Confinement by zero-point motion across flat valleys

(a) A particle in four dimensions has H = −∇² + V with V = 18x²u² + 8y²z² + 2y²u² + 2z²u² (ħ²/2m = 1). E₀ is its lowest energy. V vanishes along every axis. Show that the spectrum is discrete all the same, and enclose E₀.
(b) As in (a), with V = 18x²u² + 8y²z² + 2y²u² + 18z²u².

Bounds are rounded outwards (lower ones down, upper ones up), and the constant 1.018 is rounded down. Percentage gaps come from the rounded numbers as printed.

(a) Split each term 2kx²y² of V into equal halves. One borrows a share s of y's kinetic energy, with −s∂²/∂y² + kx²y² ≥ √(sk)|x|, and the other borrows likewise from x. What is left separates, and −μ∂²/∂x² + g|x| ≥ 1.018(μg²)^(1/3) by the first zero of Ai′. That operator has a discrete spectrum, so H has too.

Let x lend 25/36, y lend 1/4, z lend 1/4 and u lend 1/9 to each term that contains it. Then
  x: μ = 1 − (25/36) = 11/36, g = √((1/9)·9) = 1, μg² = 11/36
  y: μ = 1 − 2(1/4) = 1/2, g = √((1/4)·4) + √((1/9)·1) = 1 + 1/3 = 4/3, μg² = 8/9
  z: μ = 1 − 2(1/4) = 1/2, g = √((1/4)·4) + √((1/9)·1) = 1 + 1/3 = 4/3, μg² = 8/9
  u: μ = 1 − 3(1/9) = 2/3, g = √((25/36)·9) + √((1/4)·1) + √((1/4)·1) = 5/2 + 1/2 + 1/2 = 7/2, μg² = 49/6
so E₀ ≥ 1.018[(11/36)^(1/3) + (8/9)^(1/3) + (8/9)^(1/3) + (49/6)^(1/3)] > 4.69.

Upper bound. Let ψ² be Gaussian with variances (α, β, δ, ε) and mean 0, so that its kinetic energy is 1/(4α) + 1/(4β) + 1/(4δ) + 1/(4ε). Here ⟨V⟩ = 18αε + 8βδ + 2βε + 2δε. With α = 3/10, β = 3/10, δ = 3/10 and ε = 1/5, E₀ ≤ (5/6 + 5/6 + 5/6 + 5/4) + (27/25 + 18/25 + 3/25 + 3/25) = 579/100 = 5.79.

So 4.69 ≤ E₀ ≤ 5.79, a gap of 19% of the upper bound.

(b) Let x lend 16/25, y lend 4/25, z lend 9/25 and u lend 4/25 to each term that contains it. Then
  x: μ = 1 − (16/25) = 9/25, g = √((4/25)·9) = 6/5, μg² = 324/625
  y: μ = 1 − 2(4/25) = 17/25, g = √((9/25)·4) + √((4/25)·1) = 6/5 + 2/5 = 8/5, μg² = 1088/625
  z: μ = 1 − 2(9/25) = 7/25, g = √((4/25)·4) + √((4/25)·9) = 4/5 + 6/5 = 2, μg² = 28/25
  u: μ = 1 − 3(4/25) = 13/25, g = √((16/25)·9) + √((4/25)·1) + √((9/25)·9) = 12/5 + 2/5 + 9/5 = 23/5, μg² = 6877/625
so E₀ ≥ 1.018[(324/625)^(1/3) + (1088/625)^(1/3) + (28/25)^(1/3) + (6877/625)^(1/3)] > 5.36.

Upper bound. Here ⟨V⟩ = 18αε + 8βδ + 2βε + 18δε. With α = 1/3, β = 1/3, δ = 1/6 and ε = 1/6, E₀ ≤ (3/4 + 3/4 + 3/2 + 3/2) + (1 + 4/9 + 1/9 + 1/2) = 59/9 < 6.56.

So 5.36 ≤ E₀ ≤ 6.56, a gap of 18% of the upper bound.